Concavity between exact solutions for a sextic potential in two dimensions

(a) A particle in two dimensions has H = −∇² + V with V = r⁶/16 + r⁴/2 − r² (ħ²/2m = 1). E₀ is its lowest energy with angular momentum ℓ = 1. Enclose E₀ using nearby potentials whose lowest states are known in closed form.
(b) As in (a), with V = r⁶/16 + r⁴ + 2r².

Bounds, including those on roots, are rounded outwards (lower ones down, upper ones up). Gaps and percentages come from the rounded numbers as printed.

(a) Writing ψ = re^(iθ)f(r) makes f a radial function in 4 dimensions, with ∇²f = f″ + 3f′/r and weight r³.

Let λ be the coefficient of r² in V, here −1. The lowest level E(λ) is a minimum of linear functions, so it is concave. With φ = e^(−r⁴/16 − r²/2),
  Hφ = [(λ + 1/2)r² + 4]φ
  H(r²φ) = [(λ + 3/2)r⁴ + 8r² − 8]φ
  H(r⁴φ) = [(λ + 5/2)r⁶ + 12r⁴ − 24r²]φ
At λ = −N − 1/2, H keeps polynomials of degree N in r², times φ. The N + 1 eigenfunctions so found have at most N nodes, so they are the lowest.

N = 0, λ = −1/2: E = 4.

N = 1, λ = −3/2: the matrix [[4, −8], [−1, 8]] has the characteristic polynomial E² − 12E + 24, with lowest root 6 − 2√3, between 2.5358 and 2.5359.

N = 2, λ = −5/2: the matrix [[4, −8, 0], [−2, 8, −24], [0, −1, 12]] has the characteristic polynomial E³ − 24E² + 136E − 96, with lowest root between 0.8206 and 0.8207.

The chord from N = 0 to 1 lies under the curve, so E₀ ≥ (1/2)(4) + (1/2)(2.5358) ≥ 3.2679. The chord from N = 2 to 1, continued, lies over it: E₀ ≤ (3/2)(2.5359) − (1/2)(0.8206) ≤ 3.3936.

A trial state does better. Take f = (1 + 2r²/3)φ with φ = e^(−r²), so that f′/φ = −4r³/3 − 2r/3. Averaging over the normalized φ², ⟨rⁿ⁺²⟩/⟨rⁿ⟩ = (n + 4)/4, so ⟨r²⟩ = 1, ⟨r⁴⟩ = 3/2, ⟨r⁶⟩ = 3, ⟨r⁸⟩ = 15/2 and ⟨r¹⁰⟩ = 45/2. Then
  norm = ⟨4r⁴/9 + 4r²/3 + 1⟩ = 2/3 + 4/3 + 1 = 3
  kinetic = ⟨16r⁶/9 + 16r⁴/9 + 4r²/9⟩ = 16/3 + 8/3 + 4/9 = 76/9
  potential = ⟨r¹⁰/36 + 11r⁸/36 + 41r⁶/144 − 5r⁴/6 − r²⟩ = 5/8 + 55/24 + 41/48 − 5/4 − 1 = 73/48
and E₀ ≤ (76/9 + 73/48)/3 = 1435/432 < 3.3218.

So 3.2679 ≤ E₀ ≤ 3.3218, a gap of 1.4% of the height above the bottom of the well (3.75). Numerically (uncertified) E₀ ≈ 3.29545. On the same scale the lower bound misses it by 0.73%, and the upper bounds 3.3936 and 3.3218 by 2.6% and 0.70%.

(b) Let λ be the coefficient of r² in V, here 2. With φ = e^(−r⁴/16 − r²),
  Hφ = [(λ − 5/2)r² + 8]φ
  H(r²φ) = [(λ − 3/2)r⁴ + 16r² − 8]φ
  H(r⁴φ) = [(λ − 1/2)r⁶ + 24r⁴ − 24r²]φ
At λ = 5/2 − N, H keeps polynomials of degree N in r², times φ.

N = 0, λ = 5/2: E = 8.

N = 1, λ = 3/2: the matrix [[8, −8], [−1, 16]] has the characteristic polynomial E² − 24E + 120, with lowest root 12 − 2√6, between 7.101 and 7.1011.

N = 2, λ = 1/2: the matrix [[8, −8, 0], [−2, 16, −24], [0, −1, 24]] has the characteristic polynomial E³ − 48E² + 664E − 2496, with lowest root between 6.1248 and 6.1249.

The chord from N = 0 to 1 lies under the curve, so E₀ ≥ (1/2)(8) + (1/2)(7.101) ≥ 7.5505. The chord from N = 2 to 1, continued, lies over it: E₀ ≤ (3/2)(7.1011) − (1/2)(6.1248) ≤ 7.5893.

A trial state does better. Take f = (1 + 2r²/3)φ with φ = e^(−3r²/2), so that f′/φ = −2r³ − 5r/3. Averaging over the normalized φ², ⟨rⁿ⁺²⟩/⟨rⁿ⟩ = (n + 4)/6, so ⟨r²⟩ = 2/3, ⟨r⁴⟩ = 2/3, ⟨r⁶⟩ = 8/9, ⟨r⁸⟩ = 40/27 and ⟨r¹⁰⟩ = 80/27. Then
  norm = ⟨4r⁴/9 + 4r²/3 + 1⟩ = 8/27 + 8/9 + 1 = 59/27
  kinetic = ⟨4r⁶ + 20r⁴/3 + 25r²/9⟩ = 32/9 + 40/9 + 50/27 = 266/27
  potential = ⟨r¹⁰/36 + 19r⁸/36 + 329r⁶/144 + 11r⁴/3 + 2r²⟩ = 20/243 + 190/243 + 329/162 + 22/9 + 4/3 = 1081/162
and E₀ ≤ (266/27 + 1081/162)/(59/27) = 2677/354 < 7.5622.

So 7.5505 ≤ E₀ ≤ 7.5622, a gap of 0.15% of the height above the bottom of the well. Numerically (uncertified) E₀ ≈ 7.55927. On the same scale the lower bound misses it by 0.12%, and the upper bounds 7.5893 and 7.5622 by 0.40% and 0.039%.